Is the ground state in a magnetic field rotationally symmetric?

(a) A particle in the plane has H = −∇² − BL + B²r²/4 + v, with L its angular momentum, B = 4 and v = r²/2 + 8/r. Let E(m) be its lowest energy with L = m. Without a field the ground state has m = 0. Prove or refute that it still has.
(b) As in (a), with v = 2r² + 8/r.
(c) As in (a), with v = 4r² + 8/r.

Bounds are rounded outwards (lower ones down, upper ones up). Differences and percentages come from the rounded numbers as printed.

(a) For ψ = rᵐe^(imθ)f(r) with m ≥ 0, f is a radial function in 2m + 2 dimensions with V = v + B²r²/4 − mB, and E(−m) = E(m) + 2mB.

For m = 5, V = 9r²/2 − 20 + 8/r. The state f = e^(−a²r²/2) has ⟨rⁿ⁺²⟩/⟨rⁿ⟩ = (n + 12)/(2a²) and ⟨r⟩ = 693√π/(512a), and kinetic energy 6a². So ⟨H⟩ = 6a² + 27/a² − 20 + 63√π·a/32, which has a minimum near a = 1.39, and a = 4/3 gives E(5) ≤ 32/3 + 243/16 − 20 + 21√π/8 = 281/48 + 21√π/8 < 10.51.

For m = 0, V = 9r²/2 + 8/r. For real W(r), integrating ‖ψ′ + Wψ‖² by parts gives H = A†A + U, with A = d/dr + W and U = V + div W − W², where div W = W′ + W/r (it is enough to treat ψ that vanish near r = 0). As A†A ≥ 0, E(0) ≥ inf U, and a number lies under U if the difference can be written with no negative term. With W = ar, U = (9/2 − a²)r² + 2a + 8/r, and inf U is largest near a = 0.935. For W = r,
  div W = 2 and W² = r²
  U = 7r²/2 + 2 + 8/r
  r(U − 25/2) = 7r³/2 − 21r/2 + 8 = (r − 1)²(7r/2 + 7) + 1 ≥ 0
so E(0) ≥ 25/2 = 12.5.

So the claim is false. Uncertified, the levels for m = 0 to 5 are 16.074, 13.250, 11.860, 11.103, 10.663 and 10.406. The proved E(0) − E(5) ≥ 12.5 − 10.51 = 1.99 is 35% of the numerical difference.

(b) For m = 3, V = 6r² − 12 + 8/r. The state f = e^(−a²r²/2) has ⟨rⁿ⁺²⟩/⟨rⁿ⟩ = (n + 8)/(2a²) and ⟨r⟩ = 35√π/(32a), and kinetic energy 4a². So ⟨H⟩ = 4a² + 24/a² − 12 + 5√π·a/2, which has a minimum near a = 1.44, and a = 3/2 gives E(3) ≤ 9 + 32/3 − 12 + 15√π/4 = 23/3 + 15√π/4 < 14.32.

For m = 0, V = 6r² + 8/r. With W = ar, U = (6 − a²)r² + 2a + 8/r, and inf U is largest near a = 1.12. For W = r,
  div W = 2 and W² = r²
  U = 5r² + 2 + 8/r
  r(U − 74/5) = 5r³ − 64r/5 + 8 = 5r(r − 4/5)² + 8(r − 1)² ≥ 0
so E(0) ≥ 74/5 = 14.8.

So the claim is false. Uncertified, the levels for m = 0 to 5 are 17.880, 15.305, 14.400, 14.207, 14.365 and 14.722. The proved E(0) − E(3) ≥ 14.8 − 14.32 = 0.48 is 13% of the numerical difference.

(c) For m = 2, V = 8r² − 8 + 8/r. The state f = e^(−a²r²/2) has ⟨rⁿ⁺²⟩/⟨rⁿ⟩ = (n + 6)/(2a²) and ⟨r⟩ = 15√π/(16a), and kinetic energy 3a². So ⟨H⟩ = 3a² + 24/a² − 8 + 3√π·a, which has a minimum near a = 1.50, and a = 3/2 gives E(2) ≤ 27/4 + 32/3 − 8 + 9√π/2 = 113/12 + 9√π/2 < 17.40.

For m = 0, V = 8r² + 8/r. With W = br + a, U = (8 − b²)r² − 2abr + 2b − a² + (a + 8)/r, and inf U is largest near a = −1.69 and b = 2.83. For W = 5r/2 − 3/2,
  div W = 5 − 3/(2r) and W² = 25r²/4 − 15r/2 + 9/4
  U = 7r²/4 + 15r/2 + 11/4 + 13/(2r)
  r(U − 447/25) = 7r³/4 + 15r²/2 − 1513r/100 + 13/2 = (r − 4/5)²(7r/4 + 325/32) + 23r²/160 ≥ 0
so E(0) ≥ 447/25 = 17.88.

So the claim is false. Uncertified, the levels for m = 0 to 4 are 19.895, 17.620, 17.289, 17.754 and 18.606. The proved E(0) − E(2) ≥ 17.88 − 17.4 = 0.48 is 18% of the numerical difference.